Weighted clusters for the spin-1/2 ring-exchange model on the maple-leaf lattice with the short diagonals of its hexagons, J = (1, 1, 1, 1), K = 0.1

Spins 1/2 sit on the infinite maple-leaf lattice with the short diagonals of its hexagons. Its 2D cell has six sites (A1 to A6), and A2(0,1) is A2 shifted by (0,1) cells. Each cell's 21 bonds form four symmetry classes:
class 1, J₁ = 1: A1–A2(0,1), A1–A5(−1,0), A2–A5(−1,−1), A3–A4(0,1), A3–A6(1,1), A4–A6(1,0) (making triangles)
class 2, J₂ = 1: A1–A4(−1,0), A2–A3(0,−1), A5–A6(1,1) (making dimers)
class 3, J₃ = 1: A1–A3, A1–A6, A2–A4, A2–A6, A3–A5, A4–A5 (making hexagons)
class 4, J₄ = 1: A1–A2, A1–A5, A2–A5, A3–A4, A3–A6, A4–A6 (short diagonals, making triangles)
H = Σ J Sᵢ·Sⱼ + K Σ R counts each bond once, with K = 0.1 and ħ = 1. Each cell has a term R on the rings A1–A2–A4–A3, A1–A5–A4–A6 and A2–A5–A3–A6. It is the cyclic permutation of the four spins plus its inverse. Bound the ground-state energy per site, e.

Bounds are rounded outwards (lower ones down, upper ones up). Unless stated otherwise, gaps and percentages come from the printed numbers.

Let c₁, c₂, c₃, c₄ be the means of ⟨S·S⟩ over each class and r that of ⟨R⟩ over the rings. Then e = c₁ + 0.5 c₂ + c₃ + c₄ + 0.05 r. One bond has S·S = −3/4, 1/4 at total spin 0, 1, with levels −0.75, 0.25. R lies between −2 and 2. Term by term, e ≥ −(7/2) × 0.75 − (1/2) × 0.2 = −2.7250.

Any state bounds e from above. These repeat a unit along the given cell vectors, perhaps with commuting or disjoint gates on top, so that interval arithmetic can evaluate them on the infinite lattice.
optimized unit | repeated by | e ≤
24 unentangled spins | (2,0) (0,2) | −0.3922
one 16-site and one 8-site cluster | (2,0) (0,2) | −0.5498
one 16-site and one 2-site cluster joined by three 4-site and one 2-site gate | (1,2) (1,−1) | −0.6124

For Anderson's cluster bound, spread one cell's total couplings, 6 for c₁, 3 for c₂, 6 for c₃, 6 for c₄ and 0.3 for r, over the matching terms in a cluster, to make an operator W. Averaged over its symmetry copies, ⟨W⟩ = 6e in the ground state, so e ≥ λ/6 for its lowest eigenvalue λ. The weights can be tuned, and other terms added with weights that cancel over equivalent places, since neither changes that average. These are four of 34 clusters tried with tuned weights, each the best trade-off of bound and simplicity in its size range, except III, picked as a weaker contrast:
I, A1 with its seven neighbours: A1, A4(−1,0), A5(−1,0), A2(0,1), A3, A6, A2, A5
II, A1 with its seven neighbours and two further sites: A1, A4(−1,0), A5(−1,0), A2(0,1), A3, A6, A2, A5, A4, A6(1,1)
III, a class-2 bond with eight of its ten neighbours: A1, A4(−1,0), A6, A5(−1,0), A3, A2(−1,0), A2, A3(−1,0), A5, A6(−1,0)
IV, a triangle with its ten neighbours: A1, A2, A6, A3, A4, A5, A4(−1,0), A5(−1,−1), A3(−1,−1), A1(0,−1), A3(0,−1), A5(−1,0), A2(0,1)

The table has certified lower bounds on e, with the number of free weights in brackets. The gap is from a row's best bound to the best trial state's energy, relative to 0.6249, that state's depth below the infinite-temperature energy 0.0125.
cluster | sites | bonds by class | equal weights | tuned weights | added pair terms | added four-site terms | gap | seconds
I | 8 | 4+2+5+4 | −0.8927 | −0.7493 (11) | −0.7486 (15) | −0.7443 (36) | 21% | 0.3
II | 10 | 5+3+7+6 | −0.8660 | −0.7292 (19) | −0.7224 (31) | not run | 18% | 0.9
III | 10 | 2+1+8+8 | −1.1087 | −0.8959 (6) | −0.8901 (7) | −0.8882 (13) | 44% | 0.4
IV | 13 | 10+4+9+6 | −0.8435 | −0.7096 (27) | −0.7038 (59) | not run | 15% | 12
On IV, tuned weights close 58% of the gap from −0.8435 and added pair terms 2.5%. The 8 sites of I beat the 10 of III by 0.1439.

Number the sites of I from 1 to 8. Each row's terms share its weight evenly.
for | terms | equal weight | mean in a ground state of that W | tuned weight
c₁ | 1–3 | 1.5 | −0.467 | 1.898
c₁ | 1–4 | 1.5 | 0.237 | 2.227
c₁ | 2–6 | 1.5 | −0.626 | 1.216
c₁ | 3–4 | 1.5 | −0.466 | 0.659
c₂ | 1–2 | 1.5 | 0.092 | 1.835
c₂ | 4–5 | 1.5 | −0.444 | 1.165
c₃ | 1–5 | 1.2 | −0.357 | 2.434
c₃ | 1–6 | 1.2 | −0.076 | 2.57
c₃ | 2–3 | 1.2 | −0.170 | 0.414
c₃ | 5–8 | 1.2 | −0.272 | 0.236
c₃ | 6–7 | 1.2 | −0.192 | 0.346
c₄ | 1–7 | 1.5 | −0.244 | 2.288
c₄ | 1–8 | 1.5 | 0.066 | 2.201
c₄ | 5–6 | 1.5 | −0.124 | 0.687
c₄ | 7–8 | 1.5 | −0.547 | 0.824
r | 7–8–5–6 | 0.3 | −0.964 | 0.3
Equal weights let c₁ be −0.626 on 2–6 but 0.237 on the equivalent 1–4. Tuning gives these two terms the weights 1.2 and 2.2, and both means become −0.187 in a mixture of the tuned W's lowest states. For total Sᶻ = 0, 1, 2, 3, 4, W's lowest levels are −4.4954, −4.4954, −4.4952, −2.9987, 5.8500. With these rounded weights, interval Cholesky factorization proves W ≥ −4.4954, so e ≥ −0.7493.

That optimum still tells apart operators that the lattice makes equivalent. Added terms equalize the sets (a) and (b) in turn, each the best of up to four tried, using two of the four further free weights.
set | added terms | mean just before its turn | weight
(a) | S·S on 2–5 | 0.068 | −0.141
(a) | S·S on 4–8 | 0.101 | 0.141
(b) | S·S on 2–7 | 0.099 | 0.102
(b) | S·S on 4–6 | 0.073 | −0.102
The 16 earlier weights are now 1.885, 2.254, 1.212, 0.649, 1.817, 1.183, 2.487, 2.632, 0.405, 0.173, 0.303, 2.234, 2.132, 0.791, 0.843, 0.3. With this rounding, W ≥ −4.4922, so e ≥ −0.7487, a gain of 0.0006. With unrounded weights, the two steps bring 61% and 39% of the gain. The table's −0.7486 comes from a separate certificate, with all 15 free weights tuned to seven decimals.

The best lower bound is the table's entry for IV with added pair terms, whose certificate isn't printed. So −0.7038 ≤ e ≤ −0.6124, which is 0.2202 to 0.3116 below the unentangled state's −0.3922. Diagonalizing 18 sites with periods (1,2) (1,−1) gives an uncertified −0.6532.
uncertified mean | optimum of cluster IV | best trial state | difference × coefficient in e
c₁ | −0.1486 | −0.0230 | 0.1256
c₂ | −0.0972 | −0.0098 | 0.0437
c₃ | −0.2157 | −0.2452 | −0.0295
c₄ | −0.2205 | −0.2434 | −0.0229
r | −1.4062 | −1.9162 | −0.0255
The last column adds up to 0.0914, which is cluster IV's gap.

Retuning cluster IV, without added terms, at other values of K gives these bounds, beside some of its uncertified means:
K | e ≥ | r
−0.5 | −0.9935 | 1.86
−0.3 | −0.8164 | 1.66
−0.1 | −0.6729 | 1.03
0.3 | −0.8700 | −1.74
0.5 | −1.0512 | −1.86
0.9 | −1.4335 | −1.94
Used as a trial state at another K, the original ground state has energy e + (0.5 r)(K − 0.1), which can't be below that row's bound. Since e ≤ −0.6124, K = −0.1 gives r ≤ (−0.6729 + 0.6124)/(−0.1) ≤ 0.605.